A donor in a parabolic wire

The confinement has ω_x = 0.1 and ω_y = 0.25. In effective atomic units and without spin, H = ½p² + 0.005x² + 0.03125y² − 1/r. Enclose E, the lowest level with odd parity under x → −x, odd parity under y → −y and even parity under z → −z, in the 3D continuum.

Bounds, including intermediate ones, are rounded outwards (lower ones down, upper ones up). Gaps and percentages come from the printed numbers.

Expanded, H = H₀ − 1/r with H₀ = ½p² + 0.005x² + 0.03125y². Its normal modes have Ω = 0.1 along x, with one quantum of 0.1 for the odd parity; Ω = 0.25 along y, with one quantum of 0.25 for the odd parity, and motion along z is free. So its spectrum in the sector starts at E₀ = 0.525.

Dropping the harmonic terms leaves the Coulomb level n = 3, so E ≥ −1/18. Giving 0.2p² to the attraction puts its level n = 3 at −(1/18)/0.4. Then H₀ − 0.2p² starts at 0.525·√0.6 ≥ 0.4066. Together, E ≥ 0.2677. From above, the trial function r² e^(−λr) with nℓ, abs(m) = 3d, 2 has ⟨H⟩ = 0.5λ² − (1/3)λ + 0.2175/λ², and λ = 0.91 gives E ≤ 0.3734.

To prove E ≥ ε, show that H − ε has no negative eigenvalue. For a share t of the kinetic energy, write H − ε = [t(p² + λ²)/2 − 1/r] + W. The bracket is diagonal in the Sturmians, which are Coulomb functions with the common exponent λ and ⟨1/r⟩ = 1. Its entries are tλn − 1, with n = radial nodes + ℓ + 1, so only the first few are negative. If W ≥ 0, then W ≥ WP(PWP)⁻¹PW for any projector P (Aronszajn), and with P on a few Sturmians that leaves a finite matrix. For one function φ, with w = ⟨s, Wφ⟩ on each Sturmian s, the determinant changes sign, so that one negative eigenvalue is lifted, if ⟨φ, Wφ⟩ + Σw²/(tλn − 1) < 0. Sturmians left out of a table have w = 0.

Take t = 0.296, λ = 1 and ε = 0.29. Then H₀ − 0.148p² starts at 0.525·√0.704 ≥ 0.44049. That is at least ε + tλ²/2 = 0.438, so W ≥ 0. For the single Sturmian φ with nℓ, abs(m) = 3d, 2,
  Wφ = [2.112/r − 0.79 + 0.005x² + 0.03125y²]φ.
The table has each operator's element between s and φ at λ = 1. By scaling, w is their sum with the weights −0.79, 0.005 and 0.03125, plus 2.112 for s = φ.
s (nℓ, abs(m)) | overlap | x² | y² | w | tλn − 1 | w²/(tλn − 1)
3d, 2 | 3 | 18 | 18 | 0.3945 | −0.112 | −1.390
4d, 2 | −√6/2 | −9√6 | −9√6 | 0.1684 | 0.184 | 0.1541
5d, 2 | 0 | 18√21/7 | 18√21/7 | 0.4272 | 0.48 | 0.3802
5g, 4 | 0 | 15 | −15 | −0.3938 | 0.48 | 0.3231
5g, 2 | 0 | −15√7/7 | −15√7/7 | −0.2055 | 0.48 | 0.08798
6d, 2 | 0 | −9√14/14 | −9√14/14 | −0.08719 | 0.776 | 0.009797
6g, 4 | 0 | −3√10/2 | 3√10/2 | 0.1245 | 0.776 | 0.01997
6g, 2 | 0 | 3√70/14 | 3√70/14 | 0.06499 | 0.776 | 0.005443
The last column and ⟨φ, Wφ⟩ = 0.3945 add up to −0.015 < 0. That lifts the bracket's only negative entry, so E ≥ 0.29.

A mixture φ = Σ c·s does better, at t = 0.25, λ = 1.1 and ε = 0.299. Then H₀ − 0.125p² starts at 0.525·√0.75 ≥ 0.45466. That covers ε + tλ²/2 = 0.45025. With ⟨X⟩ for ⟨s, Xφ⟩ at λ = 1.1,
  w = ⟨s, Wφ⟩ = 0.825·n·c − 0.904⟨1⟩ + 0.005⟨x²⟩ + 0.03125⟨y²⟩.
s (nℓ, abs(m)) | c | ⟨1⟩ | ⟨x²⟩ | ⟨y²⟩ | w | tλn − 1 | w²/(tλn − 1)
3d, 2 | 15 | 45.363 | 278.53 | 233.45 | 4.805 | −0.175 | −131.9
4d, 2 | −4 | −29.546 | −404.67 | −312.65 | 1.716 | 0.1 | 29.45
5d, 2 | −1 | 2.2576 | 259.24 | 160.87 | 0.1575 | 0.375 | 0.066
5g, 4 | 2 | 9.0909 | 340.65 | −115.25 | −1.866 | 0.375 | 9.285
5g, 2 | 1 | 4.545 | −69.39 | −35.31 | −1.434 | 0.375 | 5.484
6d, 2 | 0 | 2.227 | −53.70 | 6.535 | −2.077 | 0.65 | 6.637
6g, 4 | 0 | −2.875 | −194.9 | −18.97 | 1.032 | 0.65 | 1.638
6g, 2 | 0 | −1.4374 | 17.328 | −15.000 | 0.9173 | 0.65 | 1.295
7d, 2 | 0 | 0 | −16.74 | −36.82 | −1.234 | 0.925 | 1.646
7g, 4 | 0 | 0 | 29.31 | 61.86 | 2.080 | 0.925 | 4.677
7g, 2 | 0 | 0 | 12.94 | 26.72 | 0.8997 | 0.925 | 0.8751
7i, 6 | 0 | 0 | 78.89 | −78.89 | −2.071 | 0.925 | 4.637
7i, 4 | 0 | 0 | 6.271 | −45.11 | −1.378 | 0.925 | 2.053
7i, 2 | 0 | 0 | −15.22 | −22.31 | −0.7733 | 0.925 | 0.6465
8d, 2 | 0 | 0 | 7.2141 | 10.054 | 0.3503 | 1.2 | 0.10
8g, 4 | 0 | 0 | 3.9193 | −19.115 | −0.5777 | 1.2 | 0.28
8g, 2 | 0 | 0 | −5.484 | −7.781 | −0.2706 | 1.2 | 0.061
8i, 6 | 0 | 0 | −21.08 | 21.08 | 0.5534 | 1.2 | 0.26
8i, 4 | 0 | 0 | −1.6759 | 12.057 | 0.3684 | 1.2 | 0.11
8i, 2 | 0 | 0 | 4.067 | 5.962 | 0.2066 | 1.2 | 0.036
Here Σ cw = 59.89 and the last column sums to −62.66. Their total is negative, so E ≥ 0.299.

Now P takes all Sturmians with n ≤ N. The upper bound is Rayleigh–Ritz's in the same shells, with its own λ, and both are checked in interval arithmetic.
N | functions | λ | t | lower | upper | gap/binding | seconds, given λ
3 | 1 | 1 | 0.296 | 0.290 | 0.374 | 0.39 | 0.01
4 | 2 | 1.3 | 0.206 | 0.293 | 0.353 | 0.28 | 0.01
5 | 5 | 1.1 | 0.25 | 0.3015 | 0.319 | 0.081 | 0.01
7 | 14 | 1.1 | 0.246 | 0.3060 | 0.3103 | 0.020 | 0.02
9 | 30 | 1.5 | 0.155 | 0.30779 | 0.30901 | 0.0056 | 0.02
12 | 70 | 1.2 | 0.216 | 0.308541 | 0.308640 | 4.6e-4 | 0.04
16 | 168 | 1.5 | 0.154 | 0.3086003 | 0.3086055 | 2.4e-5 | 0.1
22 | 440 | 1.5 | 0.154 | 0.308603957 | 0.308604020 | 2.9e-7 | 1
The binding energy obeys 0.216395980 ≤ E₀ − E ≤ 0.216396043, and relative gaps use its lower end. The earlier lower bounds fall short of the best upper one by 168% (free atom), 19% (shared kinetic energy), 8.6% (one-function projection) and 4.4% (mixture).

Keeping only the lowest angular momenta, at N = 16 and the same λ, with t searched afresh:
max ℓ | its weight in ψ at N = 22 (uncertified) | lower | upper
2 | 0.8842 | 0.294 | 0.348
4 | 0.1031 | 0.3048 | 0.3146
6 | 0.0111 | 0.30763 | 0.30959
8 | 0.0013 | 0.30837 | 0.30878
10 | 1.8e-4 | 0.308556 | 0.308636

The best Ritz function's moments (uncertified), with the first trial's in brackets, are ⟨1/r⟩ ≈ 0.259 (0.303), ⟨x²⟩ ≈ 10.2 (7.25), ⟨y²⟩ ≈ 5.38 (7.25) and ⟨z²⟩ ≈ 5.23 (2.42).

Other levels, bounded the same way:
sector | level | lower | upper | level − E ≥ | ≤
even in x, even in y, even in z | 1 | −0.46837 | −0.46836 | −0.77698 | −0.77696
even in x, even in y, odd in z | 1 | −0.02870 | −0.02869 | −0.33731 | −0.33729
odd in x, even in y, even in z | 1 | 0.00303 | 0.00304 | −0.30558 | −0.30556

Varying a factor on the confining frequencies:
factor | E₀ | binding at least | at most
0.3 | 0.1575 | 0.13556 | 0.13557
0.7 | 0.3675 | 0.18767 | 0.18768
1 | 0.525 | 0.21639 | 0.21640
1.4 | 0.735 | 0.24796 | 0.24797